Certified bond orders and spin correlations of 2,3-naphthoquinodimethane in the Pariser–Parr–Pople model

The molecule is C₁₂H₁₀, with the SMILES C=C1C=C2C=CC=CC2=CC1=C. Its 12 carbons, numbered in that order, have one π orbital each, and the 13 bonds are 1–2–…–12, 2–11 and 4–9. The Hamiltonian is H = −t Σ hᵢⱼ + U Σ nᵢ↑nᵢ↓ + Σ Vᵢⱼ(nᵢ − 1)(nⱼ − 1), where hᵢⱼ = Σσ (c†ᵢσ cⱼσ + h.c.) hops along a bond. Here t = 2.4 eV and U = 8 eV. The geometry is idealized as flat, with bonds of 1.4 Å, regular rings and radial bonds from the rings. The last sum has each pair of atoms once. At r Å apart, Vᵢⱼ is the screened form U/(2√(1 + 0.6117r²)) rounded to 0.01 eV, which at the shortest distances gives 2.70 eV at 1.40 Å, 1.87 eV at 2.42 Å and 1.66 eV at 2.80 Å.

Consider the lowest state of this finite lattice model with 12 π electrons and total spin S = Sᶻ = 0, or the equal mixture if there are several. We bound its expectation values of 12 local operators X, such as h₅₆, n₁↑n₁↓ and S₅·S₆. A bond's order is ⟨hᵢⱼ⟩/2.

Bounds are rounded outwards (lower ones down, upper ones up, after a tiny safety margin that can shift even round values). Ratios and percentages come from the printed numbers.

The Hückel levels are ±5.688, ±4.424, ±3.288, ±2.806, ±2.024 and ±0.406 eV, so 12 free electrons close a shell below a gap of 0.812 eV. Atom by atom, the frontier orbitals are (0.49, 0.08, −0.39, −0.15, 0.22, 0.19, −0.19, −0.22, 0.15, 0.39, −0.08, −0.49) at −0.406 eV and (0.49, −0.08, −0.39, 0.15, 0.22, −0.19, −0.19, 0.22, 0.15, −0.39, −0.08, 0.49) at 0.406 eV. A Lanczos vector of spin 0 over 853,776 determinants shows that the lowest singlet has ⟨H⟩ ≤ −23.9021 eV, against −21.9173 eV for the best determinant found, a correlation energy of 1.9848 eV. So that singlet's ⟨X⟩ lies between the least and greatest values over all moments that obey its ceiling on ⟨H⟩, make ⟨A†B⟩ a positive semidefinite matrix, and have ⟨A†Z⟩ = 0 for Z = Σnᵢ − 12 and the total Sᶻ and S⁺. They are also invariant under spin rotations, particle–hole conjugation and the symmetry (1↔12, 2↔11, 3↔10, 4↔9, 5↔8, 6↔7). A and B run over 1, cᵢσ, nᵢ, nᵢ↑nᵢ↓, cᵢ↑cᵢ↓ and the spins Sᵢ and the families below, together with adjoints, spin-rotated images and i ↔ j.

level | added | moments | ⟨H⟩ ≥ | room under the ceiling | room/correlation energy | seconds for all X
1 | nᵢ↓cᵢ↑ on the 12 atoms | 222 | −26.9184 | 3.0163 | 152% | 1.9
2 | c†ᵢσ cⱼσ′ and cᵢσ cⱼσ′ on the 13 bonds | 518 | −25.9063 | 2.0042 | 101% | 6.2
3 | Sᶻᵢcⱼ↑ + S⁻ᵢcⱼ↓ on the 13 bonds; nᵢcⱼ↑ on the 13 bonds; c†ⱼ↓cᵢ↑cᵢ↓ on the 13 bonds | 1463 | −24.6573 | 0.7552 | 38% | 53
4 | stationarity conditions, ⟨[H, A†B]⟩ = 0, true of any eigenstate, for A and B of the form cᵢ↑ or nᵢ↓cᵢ↑ | 1529 | −24.6573 | 0.7552 | 38% | 59

Each end of each interval on ⟨X⟩ has its own verified certificate.

X | free electrons | level 1 | level 2 | level 3 | level 4 | symmetry-averaged trial state
h₁₂ | 1.504 | [0.07, 1.96] | [0.30, 1.89] | [0.632, 1.724] | [0.632, 1.724] | 1.278
h₂₃ | 1.030 | [−0.05, 1.83] | [0.19, 1.71] | [0.488, 1.507] | [0.488, 1.507] | 0.996
h₂,₁₁ | 0.752 | [−0.57, 1.81] | [−0.29, 1.67] | [0.148, 1.387] | [0.148, 1.387] | 0.775
h₃₄ | 1.311 | [−0.05, 1.86] | [0.28, 1.77] | [0.570, 1.584] | [0.570, 1.584] | 1.147
h₄₅ | 1.030 | [−0.06, 1.83] | [0.19, 1.70] | [0.487, 1.488] | [0.487, 1.488] | 0.971
h₅₆ | 1.504 | [0.08, 1.96] | [0.34, 1.89] | [0.740, 1.746] | [0.740, 1.746] | 1.377
h₅₆ − h₂,₁₁ | 0.752 | [−1.12, 2.09] | [−0.82, 1.76] | [−0.296, 1.308] | [−0.296, 1.308] | 0.602
n₁↑n₁↓ | 0.250 | [0.00, 0.38] | [0.00, 0.30] | [0.028, 0.207] | [0.028, 0.207] | 0.106
n₄↑n₄↓ | 0.250 | [0.03, 0.40] | [0.05, 0.35] | [0.101, 0.268] | [0.101, 0.268] | 0.186
S₁·S₃ | 0.000 | [−0.72, 0.72] | [−0.50, 0.58] | [−0.350, 0.443] | [−0.350, 0.443] | 0.090
S₂·S₁₁ | −0.053 | [−0.69, 0.69] | [−0.56, 0.26] | [−0.356, 0.102] | [−0.356, 0.102] | −0.104
S₅·S₆ | −0.212 | [−0.71, 0.71] | [−0.63, 0.11] | [−0.523, −0.072] | [−0.523, −0.072] | −0.322

Level 3 proves that the interaction lowers ⟨n₁↑n₁↓⟩. No level proves that bond 5–6 has a higher order than 2–11, that the interaction lowers ⟨S₅·S₆⟩, that the spins on atoms 1 and 3 are ferromagnetically correlated or that the interaction lowers ⟨n₄↑n₄↓⟩, as in the trial state. Subtracting level 4's intervals of h₅₆ and h₂,₁₁ would give [−0.647, 1.598], 1.40 times as wide as bounding the difference itself. Stationarity narrows no interval at these digits.

A worse trial state raises the ceiling. At level 3 the interval for h₂,₁₁ then grows like this:

ceiling raised by | room | interval | width/√room
0 | 0.7552 | [0.148, 1.387] | 1.4
0.8 | 1.5552 | [−0.164, 1.601] | 1.4
2 | 2.7552 | [−0.509, 1.791] | 1.4
10 | 10.7552 | [−1.703, 2.001] | 1.1

From the first row to the third, the width goes as the room to the power 0.48, near the ½ expected if the least energy at fixed ⟨X⟩ is quadratic in ⟨X⟩.